At which order in the interaction does each density-matrix bound fail? FSC⁻ with C–S–F at 180°, (8e, 7o)

The model geometry is Cs, with these bond lengths in Å: C–S 1.54; S–F 2.01. Angle: F–S–C 125°. From there the angle C–S–F is set to 180°. H is the Coulomb Hamiltonian of 8 electrons in the 7 active orbitals of a ¹A′ CASSCF/cc-pVDZ solution, with 12 inner orbitals (10 a′, 2 a″) kept full. The orbitals listed are the canonical Hartree–Fock orbitals of this H. This finite model is defined by its integrals in double precision, and its lower bounds say nothing about the continuum.

Orbitals (Cs labels; main atomic weights):
1 (a′): σ(C–S); C 2s 52%, S 3p 33%
2 (a′): σ(C–S); C 2p 70%, C 2s 15%
3 (a′), 4 (a″): π(C–S); S 3p 66%, C 2p 31%
5 (a′), 6 (a″): π*(C–S); C 2p 67%, S 3p 31%
7 (a′): σ*(C–S); S 3p 44%, C 2p 23%

The determinant Φ with occupations |2222000⟩ lies at −534.7145 hartree. E is H's lowest singlet eigenvalue, in millihartree (mEh) from there, and −E will be called the correlation energy. Now let F be Φ's Fock operator and H(λ) = F + λ(H − F), with integrals again in double precision. E(λ) is its lowest singlet eigenvalue minus ⟨Φ|H(λ)|Φ⟩. How do the lower bounds on E(λ)/λ² depend on λ?

Energy bounds are rounded outwards (lower ones down, upper ones up). The gaps and percentages that follow come from the printed numbers.

⟨H⟩ is linear in the one- and two-electron density matrices (the moments), so its minimum under conditions that every state obeys is a lower bound, here certified in interval arithmetic. The minimizing moments are called the optimum. With annihilators a, occupations n = a†a and their total N, ⟨B†B⟩ ≥ 0 for any linear combination B of monomials aa (D), a†a† (Q) or a†a (G). For aaa (T1) or a†aa (T2), the three-electron terms cancel in ⟨B†B + BB†⟩ ≥ 0. The moments are spin-invariant, and obey the sum rules ⟨X(N − 8)⟩ = ⟨XS_z⟩ = 0 for X = 1 or a†a.

The orbital energies are −464, −268, −224, −224, 367, 367, 901 mEh. As λ → 0, E/λ² tends to the MP2 energy. In it, moving electrons i,j → a,b gives −c(x² + y² − xy)/Δ, with the repulsion integrals x = (i,a|j,b) and y = (i,b|j,a), the rise Δ in orbital energies, and c = 1, 2 or 4 orderings of the indices. The largest terms are:
3,4 → 5,6: (3,5|4,6) = 89 and (3,6|4,5) = 11, so −4×(89² + 11² − 89×11)/1182 = −23.9
3,3 → 5,5: (3,5|3,5) = 112, so −112²/1182 = −10.6
4,4 → 6,6: (4,6|4,6) = 112, so −112²/1182 = −10.6
2,4 → 6,7: (2,6|4,7) = −3 and (2,7|4,6) = −65, so −4×(3² + 65² − 3×65)/1760 = −9.2
2,3 → 5,7: (2,5|3,7) = −3 and (2,7|3,5) = −65, so −4×(3² + 65² − 3×65)/1760 = −9.2
1,3 → 5,7: (1,5|3,7) = −8 and (1,7|3,5) = −66, so −4×(8² + 66² − 8×66)/1956 = −8.0
1,4 → 6,7: (1,6|4,7) = −8 and (1,7|4,6) = −66, so −4×(8² + 66² − 8×66)/1956 = −8.0
From unrounded integrals, all terms add up to −95.01 (uncertified).

Bounds on E/λ², from above by the numerically exact full-CI state Ψ, with each gap as a share of that correlation energy. Pauli caps each spin orbital at one electron, and – was not solved. At λ = 2, the lowest state is no longer one that resembles Φ.
λ | weight of Φ | upper | D+Pauli | DQ | DG | DQG | DQG+T1 | DQG+T1+T2
1/32 | 0.99994 | −95.003 | −21092 (22101%) | −429 (352%) | −107.68 (13%) | −96.343 (1.4%) | −95.558 (0.58%) | –
1/16 | 0.99975 | −95.015 | −11296 (11789%) | −433 (356%) | −107.87 (14%) | −96.401 (1.5%) | −95.589 (0.60%) | –
1/8 | 0.9990 | −95.0854 | −6400 (6631%) | −441 (364%) | −108.34 (14%) | −96.587 (1.6%) | −95.712 (0.66%) | −95.0874 (0.0021%)
1/4 | 0.9959 | −95.3968 | −3935 (4025%) | −460 (382%) | −109.63 (15%) | −97.238 (1.9%) | −96.197 (0.84%) | −95.4095 (0.013%)
1/2 | 0.9829 | −96.6815 | −2630 (2620%) | −503 (420%) | −113.50 (17%) | −99.62 (3.0%) | −98.085 (1.5%) | −96.7661 (0.088%)
1 | 0.920 | −102.229 | −1970 (1827%) | −595 (482%) | −128.2 (25%) | −109.54 (7.2%) | −106.45 (4.1%) | −102.843 (0.60%)
2 | 0.000 | −156.03 | −1402 (799%) | −680 (336%) | −234.2 (50%) | −199.2 (28%) | −193.0 (24%) | −175.39 (12%)
−1/2 | 0.9822 | −97.6538 | −4254 (4256%) | −379 (288%) | −109.21 (12%) | −99.80 (2.2%) | −99.102 (1.5%) | −97.7460 (0.094%)
−1 | 0.896 | −109.026 | −2575 (2262%) | −351 (222%) | −123.91 (14%) | −115.53 (6.0%) | −114.79 (5.3%) | −109.839 (0.75%)
seconds at λ = 1 | – | – | 0.04 | 0.05 | 0.08 | 0.1 | 0.3 | 1.6

If a gap in E goes as λᵖ, then doubling λ multiplies the gap in E/λ² by 2ᵖ⁻².
conditions | λ | p
D+Pauli | 1/32 to 1/16 | 2 + log₂(11200.985/20996.997) = 1.1
DQ | 1/32 to 1/16 | 2 + log₂(337.985/333.997) = 2.0
DG | 1/32 to 1/16 | 2 + log₂(12.855/12.677) = 2.0
DQG | 1/32 to 1/16 | 2 + log₂(1.386/1.340) = 2.0
DQG+T1 | 1/32 to 1/16 | 2 + log₂(0.574/0.555) = 2.0
DQG+T1+T2 | 1/8 to 1/4 | 2 + log₂(0.0127/0.0020) = 4.7
To judge by these couplings: D+Pauli fails already at first order; DQ, DG, DQG and DQG+T1 get the second-order (MP2) term wrong; DQG+T1+T2 has an error that falls much faster than λ².

An eigenvalue is the least value of a condition's mean square over B with coefficients of norm 1. These are uncertified, like the moments below (– if above −10⁻⁵).
λ | 1/8 | 1/4 | 1/2 | 1 | 2 | −1/2 | −1
G at the DQ optimum | −0.033 | −0.13 | −0.46 | −1.3 | −1.9 | −0.29 | −0.67
T1 at the DQG optimum | −0.00003 | −0.00015 | −0.00089 | −0.0074 | −0.061 | −0.00030 | −0.00099
T2 at the DQG optimum | −0.00006 | −0.00029 | −0.0016 | −0.013 | −0.16 | −0.00054 | −0.0052

At λ = 1/4, the DQ optimum violates G, for example on orbitals 3, 4 [π(C–S)] and 5, 6 [π*(C–S)]. Take B₁ = a†₆↑a₄↑, B₂ = a†₅↓a₃↓ and B₃ = a†₃↑a₅↑.
rounded mean of | Ψ | DQ
B₁†B₁ = n₄↑(1−n₆↑) = n₄↑ − n₄↑n₆↑ | 0.998 | 0.993
B₂†B₂ = n₃↓(1−n₅↓) = n₃↓ − n₃↓n₅↓ | 0.998 | 0.993
B₃†B₃ = (1−n₃↑)n₅↑ = n₅↑ − n₃↑n₅↑ | 0.001 | 0.006
B₁†B₂ = a†₄↑a₆↑a†₅↓a₃↓ = −a†₄↑a†₅↓a₆↑a₃↓ | 0.001 | 0.000
B₁†B₃ = a†₄↑a₆↑a†₃↑a₅↑ = a†₃↑a†₄↑a₆↑a₅↑ | −0.016 | −0.078
B₂†B₃ = a†₃↓a₅↓a†₃↑a₅↑ = a†₃↑a†₃↓a₅↓a₅↑ | −0.024 | −0.081
For B = B₁ + B₂ + 9B₃, the last column gives ⟨B†B⟩ = 0.993 + 0.993 + 81×0.006 + 2×0.000 − 18×0.078 − 18×0.081 = −0.390, against 1.359 in Ψ.

At λ = 1/4, the DQG optimum violates T1, for example on orbitals 1, 2 [σ(C–S)], 3 [π(C–S)] and 7 [σ*(C–S)]. Take B₁ = a₇↑a₃↓a₁↑ and B₂ = a₇↑a₃↓a₂↑ (braces are anticommutators).
rounded mean of | Ψ | DQG
{B₁†, B₁} = n₁↑n₃↓n₇↑ + (1−n₁↑)(1−n₃↓)(1−n₇↑) = 1 − n₁↑ − n₃↓ − n₇↑ + n₁↑n₃↓ + n₁↑n₇↑ + n₃↓n₇↑ | 0.000331 | 0.000342
{B₂†, B₂} = n₂↑n₃↓n₇↑ + (1−n₂↑)(1−n₃↓)(1−n₇↑) | 0.000276 | 0.000328
{B₁†, B₂} = [n₃↓n₇↑ − (1−n₃↓)(1−n₇↑)]a†₁↑a₂↑ = −(1 − n₃↓ − n₇↑)a†₁↑a₂↑ | −0.000283 | −0.000353
In the last column the cross term's size exceeds the Cauchy–Schwarz limit √(0.000342×0.000328) = 0.000335. For B = B₁ + B₂, ⟨B†B + BB†⟩ = 0.000342 + 0.000328 − 2×0.000353 = −0.000036, against 0.000041 in Ψ.

At λ = 1/4, the DQG optimum violates T2, for example on orbitals 1, 2 [σ(C–S)] and 7 [σ*(C–S)]. Take B₁ = a†₂↓a₇↑a₁↑ and B₂ = a†₁↓a₇↑a₁↑.
rounded mean of | Ψ | DQG
{B₁†, B₁} = n₁↑(1−n₂↓)n₇↑ + (1−n₁↑)n₂↓(1−n₇↑) = n₂↓ − n₁↑n₂↓ + n₁↑n₇↑ − n₂↓n₇↑ | 0.00032 | 0.00025
{B₂†, B₂} = n₁↑(1−n₁↓)n₇↑ + (1−n₁↑)n₁↓(1−n₇↑) | 0.00006 | −0.00002
{B₁†, B₂} = −[n₁↑n₇↑ − (1−n₁↑)(1−n₇↑)]a†₁↓a₂↓ = (1 − n₁↑ − n₇↑)a†₁↓a₂↓ | 0.00013 | 0.00015
The last column's −0.00002 for B₂ is already impossible, and the cross term makes it worse. For B = B₁ − 2B₂, ⟨B†B + BB†⟩ = 0.00025 − 4×0.00002 − 4×0.00015 = −0.00043, against 0.00004 in Ψ.

At λ = 2, the DQ optimum violates G, for example on orbitals 3, 4 [π(C–S)] and 5, 6 [π*(C–S)]. Take B₁ = a†₆↓a₄↓ and B₂ = a†₅↑a₃↑.
rounded mean of | Ψ | DQ
B₁†B₁ = n₄↓(1−n₆↓) = n₄↓ − n₄↓n₆↓ | 0.254 | 0.017
B₂†B₂ = n₃↑(1−n₅↑) = n₃↑ − n₃↑n₅↑ | 0.254 | 0.017
B₁†B₂ = a†₄↓a₆↓a†₅↑a₃↑ = −a†₄↓a†₅↑a₆↓a₃↑ | −0.233 | −0.517
In the last column the cross term's size exceeds the Cauchy–Schwarz limit √(0.017×0.017) = 0.017. For B = B₁ + B₂, ⟨B†B⟩ = 0.017 + 0.017 − 2×0.517 = −1.000, against 0.042 in Ψ.

At λ = −1, the DG optimum violates Q, for example on orbitals 1 [σ(C–S)], 3 [π(C–S)] and 5 [π*(C–S)]. Take B₁ = a†₅↑a†₅↓, B₂ = a†₃↑a†₃↓ and B₃ = a†₁↑a†₁↓.
rounded mean of | Ψ | DG
B₁†B₁ = (1−n₅↑)(1−n₅↓) = 1 − n₅↑ − n₅↓ + n₅↑n₅↓ | 0.930 | 0.925
B₂†B₂ = (1−n₃↑)(1−n₃↓) = 1 − n₃↑ − n₃↓ + n₃↑n₃↓ | 0.015 | 0.017
B₃†B₃ = (1−n₁↑)(1−n₁↓) = 1 − n₁↑ − n₁↓ + n₁↑n₁↓ | 0.003 | 0.006
B₁†B₂ = a₅↓a₅↑a†₃↑a†₃↓ = a†₃↑a†₃↓a₅↓a₅↑ | 0.107 | 0.125
B₁†B₃ = a₅↓a₅↑a†₁↑a†₁↓ = a†₁↑a†₁↓a₅↓a₅↑ | 0.026 | 0.061
B₂†B₃ = a₃↓a₃↑a†₁↑a†₁↓ = a†₁↑a†₁↓a₃↓a₃↑ | 0.003 | 0.002
For B = B₁ − 5B₂ − 4B₃, the last column gives ⟨B†B⟩ = 0.925 + 25×0.017 + 16×0.006 − 10×0.125 − 8×0.061 + 40×0.002 = −0.212, against 0.195 in Ψ.

The DQ gap is 19 times the DG gap with repulsion (λ = 1), and 16 times it with attraction (λ = −1).